Order of two Bloch levels at X in a rectangular lattice with plane group pm

A particle in the infinite continuum has H = −∇² + V, with

V = −0.1 C₁ − 0.1 C₂ − 0.1 C₃
C₁ = cos x
C₂ = cos y
C₃ = cos x sin y

The coordinates are the phases bᵢ·r of the cell's reciprocal basis, so ∇² = ∂x² + 2∂y², with energies in units of ħ²b₁²/2m. Reciprocal vectors G = (h, j) have integer entries, and |G|² = h² + 2j².

At Bloch vector k = (1/2, 0), sector A is odd under (x, y) → (−x, y). Sector B is even under (−x, y). Bound their lowest levels, E_A and E_B, and Δ = E_B − E_A.

Bounds and percentage ranges are rounded outwards (lower limits down, upper ones up). Percentages, and bounds on Δ for this V, come from the printed numbers.

Term by term V ≥ −(0.1×1 + 0.1×1 + 0.1×1) = −0.3, and subdividing the cell proves V ≥ v = −0.242.

Sector A has symmetrized waves of kinetic energy 0.25, 2.25, 2.25, …, of which nine are needed.

function | kinetic energy t | mean square
f₁ = sin(x/2) | 0.25 | 1/2
f₂ = sin(3x/2) | 2.25 | 1/2
f₃ = sin(x/2) sin y | 2.25 | 1/4
f₄ = sin(x/2) cos y | 2.25 | 1/4
f₅ = sin(3x/2) sin y | 4.25 | 1/4
f₆ = sin(3x/2) cos y | 4.25 | 1/4
f₇ = sin(x/2) sin 2y | 8.25 | 1/4
f₈ = sin(x/2) cos 2y | 8.25 | 1/4
f₉ = sin(3x/2) sin 2y | 10.25 | 1/4

C₁f₁ = −(1/2) f₁ + (1/2) f₂
C₂f₁ = f₄
C₃f₁ = −(1/2) f₃ + (1/2) f₅
Vf₁ = 0.05 f₁ − 0.05 f₂ + 0.05 f₃ − 0.1 f₄ − 0.05 f₅
C₁f₄ = −(1/2) f₄ + (1/2) f₆
C₂f₄ = (1/2) f₁ + (1/2) f₈
C₃f₄ = −(1/4) f₇ + (1/4) f₉
Vf₄ = −0.05 f₁ + 0.05 f₄ − 0.05 f₆ + 0.025 f₇ − 0.05 f₈ − 0.025 f₉

So f₁ has energy θ = 0.25 + 0.05 = 0.3, and squared couplings (after normalization) w₂ = 0.05² = 0.0025, w₃ = 0.05²/2 = 0.00125, w₄ = 0.1²/2 = 0.005 and w₅ = 0.05²/2 = 0.00125. Orthogonal to f₁ and f₄, H ≥ t + v ≥ 2.25 − 0.242 = 2.008. So E = 0.2949 is a lower bound if the Schur complement of H − E on f₁ and f₄ is nonnegative. Each other function lowers that by at most the product of its couplings over t + v − E, which leaves 1/2 × [[a, b], [b, c]], with
a = 0.0051 − 0.00375/1.7131 − 0.00125/3.7131 ≥ 0.00257
c = 1.00255 − 0.00125/3.7131 − 0.0015625/7.7131 − 0.0003125/9.7131 ≥ 1.00197
b = −0.05
As a > 0 and ac ≥ b², E_A ≥ 0.2949. From above, f₁ + u f₄ has energy (0.3 − 0.1 u + 1.15 u²)/(1 + 0.5 u²), and u = 0.05 gives E_A ≤ 0.2976.

Sector B starts at t = 0.25, 2.25, 2.25, …, of which nine are needed.

function | t | mean square
g₁ = cos(x/2) | 0.25 | 1/2
g₂ = cos(3x/2) | 2.25 | 1/2
g₃ = cos(x/2) cos y | 2.25 | 1/4
g₄ = cos(x/2) sin y | 2.25 | 1/4
g₅ = cos(3x/2) cos y | 4.25 | 1/4
g₆ = cos(3x/2) sin y | 4.25 | 1/4
g₇ = cos(x/2) cos 2y | 8.25 | 1/4
g₈ = cos(x/2) sin 2y | 8.25 | 1/4
g₉ = cos(3x/2) sin 2y | 10.25 | 1/4

C₁g₁ = (1/2) g₁ + (1/2) g₂
C₂g₁ = g₃
C₃g₁ = (1/2) g₄ + (1/2) g₆
Vg₁ = −0.05 g₁ − 0.05 g₂ − 0.1 g₃ − 0.05 g₄ − 0.05 g₆
C₁g₃ = (1/2) g₃ + (1/2) g₅
C₂g₃ = (1/2) g₁ + (1/2) g₇
C₃g₃ = (1/4) g₈ + (1/4) g₉
Vg₃ = −0.05 g₁ − 0.05 g₃ − 0.05 g₅ − 0.05 g₇ − 0.025 g₈ − 0.025 g₉

Here θ = 0.25 − 0.05 = 0.2, and w₂ = 0.05² = 0.0025, w₃ = 0.1²/2 = 0.005, w₄ = 0.05²/2 = 0.00125 and w₆ = 0.05²/2 = 0.00125. Keeping g₁ and g₃, with E = 0.1951 below 2.25 − 0.242:
a = 0.0049 − 0.00375/1.8129 − 0.00125/3.8129 ≥ 0.0025
c = 1.00245 − 0.00125/3.8129 − 0.0015625/7.8129 − 0.0003125/9.8129 ≥ 1.00189
b = −0.05
As a > 0 and ac ≥ b², E_B ≥ 0.1951. From above, g₁ + u g₃ has energy (0.2 − 0.1 u + 1.1 u²)/(1 + 0.5 u²), and u = 0.05 gives E_B ≤ 0.1976.

So far −0.1025 ≤ Δ ≤ −0.0973, which already puts B lower. Now let P project on a sector's n functions of least kinetic energy, listed above or not. Ritz's upper bound ignores the rest. Schur's lower bound keeps the couplings to them, but lowers V to −0.242 among them. Aronszajn's lowers W = V + 0.242 ≥ 0 to WP(PWP)⁻¹PW, and also bounds the second level, which Temple's inequality needs.

sector | n | Ritz (upper) | Schur | Aronszajn | Temple | (upper − best lower)/splitting | time
A | 1 | 0.3000 | 0.2945 | 0.2946 | 0.2941 | 5.4% | 3 ms
A | 4 | 0.29564 | 0.29530 | 0.29531 | 0.29500 | 0.33% | 3 ms
A | 11 | 0.29532925 | 0.29532904 | 0.29532904 | 0.29532822 | 0.00021% | 3 ms
B | 1 | 0.2000 | 0.1948 | 0.1949 | 0.1944 | 5.1% | 3 ms
B | 4 | 0.19564 | 0.19528 | 0.19528 | 0.19496 | 0.36% | 3 ms
B | 11 | 0.19530613 | 0.19530591 | 0.19530592 | 0.19530510 | 0.00021% | 3 ms

Hence −0.10002333 ≤ Δ ≤ −0.10002291, and B is lower. Among all the levels at this k (uncertified), E_A is band 2 and E_B is band 1.

First-order perturbation theory gives Δ = −0.1. Second order gives 0.3 − 0.00875/2 − 0.00125/4 ≈ 0.2953125 for A, which is provably too low, by about 0.017% of |Δ|. For B it gives 0.2 − 0.00875/2 − 0.00125/4 ≈ 0.1953125, which is provably too high, by 0.0063% to 0.0066% of |Δ|.

With λV in place of V, second order predicts Δ ≈ −0.1 λ.

λ | predicted | certified Δ
−1 | 0.100 | [0.100, 0.101]
0.25 | −0.0250 | [−0.0251, −0.0250]
0.5 | −0.0500 | [−0.0501, −0.0500]
1 | −0.100 | [−0.101, −0.100]
2 | −0.200 | [−0.201, −0.200]
4 | −0.400 | [−0.402, −0.401]